Tsirelson's bound for a Bell operator with 5 + 4 observables

Hermitian operators Aᵢ on one system and Bⱼ on another all square to 1. Let E₀ be the least mean of H over all such operators and all states. Does the bound for numbers ±1 still hold?
  (a) H = A₁(B₁ + B₂ + B₃) + A₂(B₁ − B₃) + A₃(B₁ + B₃ − B₄) + A₄(B₂ − B₃ + B₄) + A₅(B₃ + B₄)
  (b) H = A₁(B₁ + B₂ + B₃) + A₂(B₁ − B₃) + A₃(B₁ + B₃ − B₄) + A₄(B₂ − B₃ − B₄) + A₅(B₃ + B₄)
  (c) H = A₁(B₁ + B₂ + 2B₃) + A₂(2B₁ − 2B₃) + A₃(2B₁ + B₃ − 2B₄) + A₄(B₂ + 2B₃ + B₄) + A₅(2B₃ − B₄)
  (d) H = A₁(B₁ + 2B₂ + B₃) + A₂(3B₁ + 3B₃) + A₃(2B₁ − 2B₃ + 2B₄) + A₄(2B₂ − B₃ + B₄) + A₅(B₃ − 2B₄)

Bounds are rounded outwards (lower ones down, upper ones up). Percentages come from the rounded numbers as printed.

(a) Write H = Σ AᵢCᵢ. With numbers ±1, the best A's give −Σ|Cᵢ|, and B₁ = 1 loses nothing. The signs of the B's give Σ|Cᵢ| = 7 for ++++, 7 for +++−, 7 for ++−+, 7 for ++−−, 5 for +−++, 7 for +−+−, 5 for +−−+, 7 for +−−−. So classically H ≥ −7.

For operators, with braces for anticommutators,
  C₁² = 3 + {B₁, B₂} + {B₁, B₃} + {B₂, B₃}
  C₂² = 2 − {B₁, B₃}
  C₃² = 3 + {B₁, B₃} − {B₁, B₄} − {B₃, B₄}
  C₄² = 3 − {B₂, B₃} + {B₂, B₄} − {B₃, B₄}
  C₅² = 2 + {B₃, B₄}
Weights are chosen roughly in proportion to 1/√⟨Cᵢ²⟩ at a numerical minimum of ⟨H⟩. The anticommutators cancel or fit into squares: W = C₁² + 2C₂² + C₃² + C₄² + 2C₅² = 17 + {B₁, B₂} − {B₁, B₄} + {B₂, B₄} = 20 − [(B₁ − B₂ + B₄)²] ≤ 20. As ⟨AᵢCᵢ⟩² ≤ ⟨Cᵢ²⟩, Cauchy–Schwarz gives ⟨H⟩² ≤ (1 + 1/2 + 1 + 1 + 1/2)·20 = 80, and E₀ ≥ −4√5 ≥ −8.9443.

In a singlet, spin components along unit vectors a and b have the mean product −a·b, so an Aᵢ along Cᵢ gives minus its length. With Pauli matrices Z and X, take B₁ = Z, B₂ = (4/5)Z + (3/5)X, B₃ = (3/5)Z − (4/5)X, B₄ = (5/13)Z + (12/13)X. Then
  C₁ = (12/5)Z − (1/5)X, of length √145/5
  C₂ = (2/5)Z + (4/5)X, of length 2√5/5
  C₃ = (79/65)Z − (112/65)X, of length 17√65/65
  C₄ = (38/65)Z + (151/65)X, of length √24245/65
  C₅ = (64/65)Z + (8/65)X, of length 8√65/65
and ⟨H⟩ ≤ −8.7991, which breaks the classical bound.

Hence −8.9443 ≤ E₀ ≤ −8.7991, a gap of 8.1% of the trial state's violation of the classical bound (8.7991 − 7 = 1.7991).

(b) The signs of the B's give Σ|Cᵢ| = 7 for ++++, 7 for +++−, 5 for ++−+, 9 for ++−−, 7 for +−++, 5 for +−+−, 5 for +−−+, 7 for +−−−. So classically H ≥ −9.

For operators,
  C₁² = 3 + {B₁, B₂} + {B₁, B₃} + {B₂, B₃}
  C₂² = 2 − {B₁, B₃}
  C₃² = 3 + {B₁, B₃} − {B₁, B₄} − {B₃, B₄}
  C₄² = 3 − {B₂, B₃} − {B₂, B₄} + {B₃, B₄}
  C₅² = 2 + {B₃, B₄}
Then W = 4C₁² + 6C₂² + 4C₃² + 3C₄² + 5C₅² = 55 + 4{B₁, B₂} + 2{B₁, B₃} − 4{B₁, B₄} + {B₂, B₃} − 3{B₂, B₄} + 4{B₃, B₄} = 80 − [(1/2)(−2B₁ − B₂ + 2B₃ − 4B₄)² + 5(B₁ − B₂)² + (1/2)(B₂ + 2B₄)²] ≤ 80. So ⟨H⟩² ≤ (1/4 + 1/6 + 1/4 + 1/3 + 1/5)·80 = 96, and E₀ ≥ −4√6 ≥ −9.7980.

Take B₁ = Z, B₂ = Z, B₃ = X, B₄ = −(4/5)Z + (3/5)X. Then
  C₁ = 2Z + X, of length √5
  C₂ = Z − X, of length √2
  C₃ = (9/5)Z + (2/5)X, of length √85/5
  C₄ = (9/5)Z − (8/5)X, of length √145/5
  C₅ = −(4/5)Z + (8/5)X, of length 4√5/5
and ⟨H⟩ ≤ −9.6913, which breaks the classical bound.

Hence −9.7980 ≤ E₀ ≤ −9.6913, a gap of 15% of the trial state's violation of the classical bound (9.6913 − 9 = 0.6913).

(c) The signs of the B's give Σ|Cᵢ| = 10 for ++++, 14 for +++−, 8 for ++−+, 10 for ++−−, 6 for +−++, 10 for +−+−, 12 for +−−+, 14 for +−−−. So classically H ≥ −14.

For operators,
  C₁² = 6 + {B₁, B₂} + 2{B₁, B₃} + 2{B₂, B₃}
  C₂² = 8 − 4{B₁, B₃}
  C₃² = 9 + 2{B₁, B₃} − 4{B₁, B₄} − 2{B₃, B₄}
  C₄² = 6 + 2{B₂, B₃} + {B₂, B₄} + 2{B₃, B₄}
  C₅² = 5 − 2{B₃, B₄}
Then W = 4C₁² + 5C₂² + 3C₃² + 5C₄² + 6C₅² = 151 + 4{B₁, B₂} − 6{B₁, B₃} − 12{B₁, B₄} + 18{B₂, B₃} + 5{B₂, B₄} − 8{B₃, B₄} = 213 − [(2/5)(5B₁ − 2B₂ + 3B₃ + 6B₄)² + (1/15)(−B₂ + 4B₃ + 3B₄)² + (46/3)(B₂ − B₃)²] ≤ 213. So ⟨H⟩² ≤ (1/4 + 1/5 + 1/3 + 1/5 + 1/6)·213 = 4899/20, and E₀ ≥ −15.6509.

Take B₁ = Z, B₂ = X, B₃ = X, B₄ = −Z. Then
  C₁ = Z + 3X, of length √10
  C₂ = 2Z − 2X, of length 2√2
  C₃ = 4Z + X, of length √17
  C₄ = −Z + 3X, of length √10
  C₅ = Z + 2X, of length √5
and ⟨H⟩ = −2√2 − √5 − 2√10 − √17 ≤ −15.5121, which breaks the classical bound.

Hence −15.6509 ≤ E₀ ≤ −15.5121, a gap of 9.2% of the trial state's violation of the classical bound (15.5121 − 14 = 1.5121).

(d) The signs of the B's give Σ|Cᵢ| = 15 for ++++, 15 for +++−, 15 for ++−+, 7 for ++−−, 11 for +−++, 15 for +−+−, 11 for +−−+, 7 for +−−−. So classically H ≥ −15.

For operators,
  C₁² = 6 + 2{B₁, B₂} + {B₁, B₃} + 2{B₂, B₃}
  C₂² = 18 + 9{B₁, B₃}
  C₃² = 12 − 4{B₁, B₃} + 4{B₁, B₄} − 4{B₃, B₄}
  C₄² = 6 − 2{B₂, B₃} + 2{B₂, B₄} − {B₃, B₄}
  C₅² = 5 − 2{B₃, B₄}
Then W = 3C₁² + 2C₂² + 2C₃² + 3C₄² + 3C₅² = 111 + 6{B₁, B₂} + 13{B₁, B₃} + 8{B₁, B₄} + 6{B₂, B₄} − 17{B₃, B₄} = 172 − [(2/5)(−3B₁ + 5B₂ − 3B₄)² + (1/19)(−13B₁ + 19B₃ + 17B₄)² + (1/190)(B₁ + 6B₄)² + (1/2)B₁²] ≤ 172. So ⟨H⟩² ≤ (1/3 + 1/2 + 1/2 + 1/3 + 1/3)·172 = 344, and E₀ ≥ −2√86 ≥ −18.5473.

Take B₁ = Z, B₂ = (4/5)Z + (3/5)X, B₃ = (5/13)Z − (12/13)X, B₄ = (5/13)Z + (12/13)X. Then
  C₁ = (194/65)Z + (18/65)X, of length 2√9490/65
  C₂ = (54/13)Z − (36/13)X, of length 18√13/13
  C₃ = 2Z + (48/13)X, of length 2√745/13
  C₄ = (8/5)Z + (198/65)X, of length 2√12505/65
  C₅ = −(5/13)Z − (36/13)X, of length √1321/13
and ⟨H⟩ ≤ −18.4255, which breaks the classical bound.

Hence −18.5473 ≤ E₀ ≤ −18.4255, a gap of 3.6% of the trial state's violation of the classical bound (18.4255 − 15 = 3.4255).